Weighted cluster bounds for the extended Hubbard model on a chain with four-rings and five sites per cell at n = 1/2

Spin-½ electrons move on an infinite one-dimensional lattice with sites A, B, C, D and E in each cell. Each cell's bonds, with the far end's cell offset in brackets, are of four types:
  α: A–B, A–E
  β: B–C, C–E
  γ: C–D
  δ: A–B(1), E–A(1)
Coordination numbers are 4 for A, 3 for B, C and E, and 1 for D.

  H = Σ_bonds [−t T_ij + V n_i n_j] + Σ_sites U d_i,

with T_ij = Σ_σ (c†_iσ c_jσ + h.c.), n_i = n_i↑ + n_i↓ and d_i = n_i↑ n_i↓. Here t = 1, V = 3 and U = 6. There are n = 1/2 electrons per site, or 5/2 per cell, and e is the ground-state energy per site. How well do clusters of 2 to 7 sites bound e from below?

Bounds are rounded outwards (lower ones down, upper ones up), and levels are rounded down unless marked “about”. Unless stated otherwise, gaps and percentages come from the printed numbers.

Single bonds. Sharing each site's terms equally among its bonds writes H as a sum of two-site operators h.
  α, 2 per cell (1 = A, 2 = B): h = −T_12 + 3 n_1 n_2 + 1.5 d_1 + 2 d_2. With N = 0 to 4 electrons the lowest levels are 0, −1, 0.2524, 7.75 − 0.25√17 ≥ 6.7192 and 15.5.
  β, 2 per cell (1 = B, 2 = C): h = −T_12 + 3 n_1 n_2 + 2(d_1 + d_2). The levels are 0, −1, 2.5 − 0.5√17 ≥ 0.4384, 7 and 16.
  γ, 1 per cell (1 = C, 2 = D): h = −T_12 + 3 n_1 n_2 + 2 d_1 + 6 d_2. The levels are 0, −1, 0.8586, 10 − √5 ≥ 7.7639 and 20.
  δ, 2 per cell (1 = A, 2 = B): the same h as α.
The minima add, so e ≥ [2 × (−1) + 2 × (−1) − 1 + 2 × (−1)]/5 = −1.4000.

Upper bounds come from trial states. Uncorrelated sites, filled at random so as to minimize just the on-site terms, have energy 1.05. A Hartree–Fock state in a doubled cell (local spins up to 0.48, a net spin of 0.05 per site, densities that differ by up to 0.49 on equivalent sites) gives e ≤ −0.2657. Matrix-product states of bond dimension 16, 40 and 100 give e ≤ −0.3272, −0.3408 and −0.3448. A gap is the distance from a lower bound to −0.3448, relative to the energy 1.05 + 0.3448 = 1.3948 gained over the uncorrelated sites.

Anderson's clusters. Averaging a ground state over the lattice's symmetries keeps its energy and gives equivalent terms equal means. The equivalent sites are B ~ E. So if a cluster operator h has the same total coefficient, for each type of term, as one cell of H − μ Σ n_i, then 5e − 2.5μ = ⟨h⟩, which is at least the lowest level λ of h over all sectors of particle number and Sᶻ. Each bound has its own best μ, and a cluster's means refer to a mixture of the lowest states of h with the right density. Several clusters (I, II, …) may share h, and then their λ add. In equal sharing, each of them counts once for every symmetric copy that it has per cell. The table gives the lower bound on e when each total is shared equally, and when the shares are optimized. Sites are named by position, so B1 is site B of cell 1.
row | sites | shape | bonds | largest sector | equal weights | optimized | gap | seconds
(a) | A0 B0 C0; B0 C0 D0; A0 E0 B1 | path; path; path | 1α 1β; 1β 1γ; 1α 1δ | 9 | −0.8792 | −0.8054 | 33% | 0.2
(b) | B0 C0 D0; A0 E0 A1 | path; path | 1β 1γ; 1α 1δ | 9 | −0.8844 | −0.8767 | 38% | 0.1
(c) | A0 B0 C0 D0; A0 E0 A1 B1 | path; 4-ring | 1α 1β 1γ; 2α 2δ | 36 | −0.8030 | −0.7645 | 30% | 0.2
(d) | A0 C0 E0 A1; B0 C0 D0 E0 | star; star | 1α 1β 1δ; 2β 1γ | 36 | −0.7225 | −0.6809 | 24% | 0.2
(e) | A0 C0 D0 E0 B1 | path | 1α 1β 1γ 1δ | 100 | −0.7172 | −0.7021 | 26% | 0.2
(f) | A0 C0 D0 E0 A1 | tree | 1α 1β 1γ 1δ | 100 | −0.6992 | −0.6992 | 25% | 0.1
(g) | A0 B0 C0 D0 E0 B1 | 4-ring, two dangling sites | 2α 2β 1γ 1δ | 400 | −0.5833 | −0.5770 | 17% | 0.4
(h) | A0 B0 C0 D0 E0 A1 | 4-ring, two dangling sites | 2α 2β 1γ 1δ | 400 | −0.6876 | −0.6099 | 19% | 0.6
(i) | A0 B0 C0 D0 E0 A1 B1 | two 4-rings, one dangling site | 3α 2β 1γ 2δ | 1225 | −0.5140 | −0.4957 | 11% | 2
(j) | A0 A1 B1 C1 D1 E1 A2 | 4-ring, three dangling sites | 2α 2β 1γ 2δ | 1225 | −0.6070 | −0.5944 | 18% | 1
With equal weights (j) loses to some smaller cluster.

Number the sites as listed, from 1. Row (b) has bonds β 12, γ 23 in I and α 12, δ 23 in II. Its optimized weights, at μ = 1.06, round to
  h on I = −2 T_12 − T_23 + 8.44 d_1 + 6 d_2 + 6 d_3 + 6 n_1 n_2 + 3 n_2 n_3 − 0.56 n_1 − 1.06 n_2 − 1.06 n_3.
  h on II = −2 T_12 − 2 T_23 + 3 d_1 + 3 d_3 + 3.56 d_2 + 6 n_1 n_2 + 6 n_2 n_3 − 0.53 n_1 − 0.53 n_3 − 1.56 n_2.
With 0, 1, 2, … electrons the lowest levels are about 0.00, −3.113, −3.114, 1.87, 9.12, 27.09, 51.08 on I; 0.00, −3.920, −3.921, −0.36, 2.77, 25.66, 52.32 on II. The proved minima give e ≥ [−3.1136 − 3.9207 + 1.06 × 2.5]/5 ≥ −0.8769. A separate certificate, not shown, has less rounded coefficients, and its own minima over all particle numbers give −0.8767.

Row (c) has bonds α 12, β 23, γ 34 in I and α 12 34, δ 14 23 in II. Its optimized weights, at μ = 0.64, round to
  h on I = −0.47 T_12 − 2 T_23 − T_34 − 0.45 d_1 + 4.37 d_2 + 6 d_3 + 6 d_4 + 1.15 n_1 n_2 + 6 n_2 n_3 + 3 n_3 n_4 − 0.52 n_2 − 0.64 n_3 − 0.64 n_4.
  h on II = −1.53(T_12 + T_34)/2 − 2(T_14 + T_23)/2 + 6.45(d_1 + d_3)/2 + 7.63(d_2 + d_4)/2 + 4.85(n_1 n_2 + n_3 n_4)/2 + 6(n_1 n_4 + n_2 n_3)/2 − 0.64(n_1 + n_3)/2 − 0.76(n_2 + n_4)/2.
The levels are about 0.00, −2.859, −2.857, −2.847, −1.65, 3.93, 10.63, 28.81, 52.92 on I; 0.00, −2.12, −2.565, 0.26, 3.93, 13.75, 24.69, 38.88, 54.68 on II. The proved minima give e ≥ [−2.8592 − 2.5651 + 0.64 × 2.5]/5 ≥ −0.7649. A separate certificate with less rounded coefficients gives −0.7645.

Row (d) has bonds α 13, β 23, δ 34 in I and β 12 24, γ 23 in II. Its optimized weights, at μ = 1.59, round to
  h on I = −2 T_13 − 0.97 T_23 − 2 T_34 + 3 d_1 + 3 d_4 + 11.23 d_3 + 0.31 d_2 + 6 n_1 n_3 + 2.7 n_2 n_3 + 6 n_3 n_4 − 0.79 n_1 − 0.8 n_4 − 2.61 n_3 − 0.79 n_2.
  h on II = −1.03(T_12 + T_24)/2 − T_23 + 0.77(d_1 + d_4)/2 + 5.69 d_2 + 6 d_3 + 3.3(n_1 n_2 + n_2 n_4)/2 + 3 n_2 n_3 − 0.57(n_1 + n_4)/2 − 0.8 n_2 − 1.59 n_3.
The levels are about 0.00, −4.827, −4.829, −4.19, −4.02, −1.91, 0.64, 27.98, 66.36 on I; 0.00, −2.36, −2.551, −2.553, −2.42, −2.24, 1.92, 14.07, 31.74 on II. The proved minima give e ≥ [−4.8287 − 2.5534 + 1.59 × 2.5]/5 ≥ −0.6815. A separate certificate with less rounded coefficients gives −0.6809.

Row (g) has bonds α 12 15, β 23 35, γ 34, δ 16. In its certificate, at μ = 1.24, h is the sum over rows of the coefficient times the average of the operators.
operators | equal share | mean at equal shares (uncertified) | optimized coefficient, rounded
d_i on B and E, total 12:
  d_2, d_5 | 2/3 | 0.01 | 8.98
  d_6 | 1/3 | 0.01 | 3.02
n_i on B and E, total −2.48:
  n_2, n_5 | 2/3 | 0.40 | −2.11
  n_6 | 1/3 | 0.53 | −0.37
The terms that leave no choice add −2(T_12 + T_15)/2 − 2(T_23 + T_35)/2 − T_34 − 2 T_16 + 6 d_1 + 6 d_3 + 6 d_4 + 6(n_1 n_2 + n_1 n_5)/2 + 6(n_2 n_3 + n_3 n_5)/2 + 3 n_3 n_4 + 6 n_1 n_6 − 1.24 n_1 − 1.24 n_3 − 1.24 n_4.
The levels are about 0.00, −3.68, −5.988, −5.984, −5.31, −2.81, 0.50, 4.38, 9.18, 26.24, 49.00, 72.42, 101.60. The proved minimum gives e ≥ [−5.9879 + 1.24 × 2.5]/5 ≥ −0.5776. A separate certificate with less rounded coefficients gives −0.5770. Equal weights let ⟨n_6⟩ exceed ⟨n_2⟩ by 0.13, and the optimum brings both to about 0.44.

Reweighting (g) gains 0.0063, or 2.6% of its gap at equal weights. By the unrounded bounds of separate runs, reweighting only n_i gives 94% of that gain and only d_i gives 2%.

The gap 0.2322 of (g) splits among the terms of H by the difference of their uncertified means:
term | coefficient per site | mean in the bound | in the best trial state | part of the gap
T_ij on α bonds | −0.4 | 0.7474 | 0.4785 | 0.108
T_ij on β bonds | −0.4 | 0.5644 | 0.4048 | 0.064
T_ij on γ bonds | −0.2 | 0.6684 | 0.5891 | 0.016
T_ij on δ bonds | −0.4 | 0.8967 | 0.4333 | 0.185
d_i on A | 1.2 | 0.0417 | 0.0127 | −0.035
d_i on B and E | 2.4 | 0.0089 | 0.0064 | −0.006
d_i on C | 1.2 | 0.0163 | 0.0078 | −0.010
d_i on D | 1.2 | 0.0043 | 0.0022 | −0.003
n_i n_j on α bonds | 1.2 | 0.1278 | 0.0604 | −0.081
n_i n_j on β bonds | 1.2 | 0.0489 | 0.0523 | 0.004
n_i n_j on γ bonds | 0.6 | 0.1429 | 0.0776 | −0.039
n_i n_j on δ bonds | 1.2 | 0.0385 | 0.0627 | 0.029

Result: −0.4957 ≤ e ≤ −0.3448, a gap of 11%. The lower bound comes from row (i), by a separate certificate that is not shown. The best mean-field energy found, −0.2657, is too high by 0.0791 to 0.2300.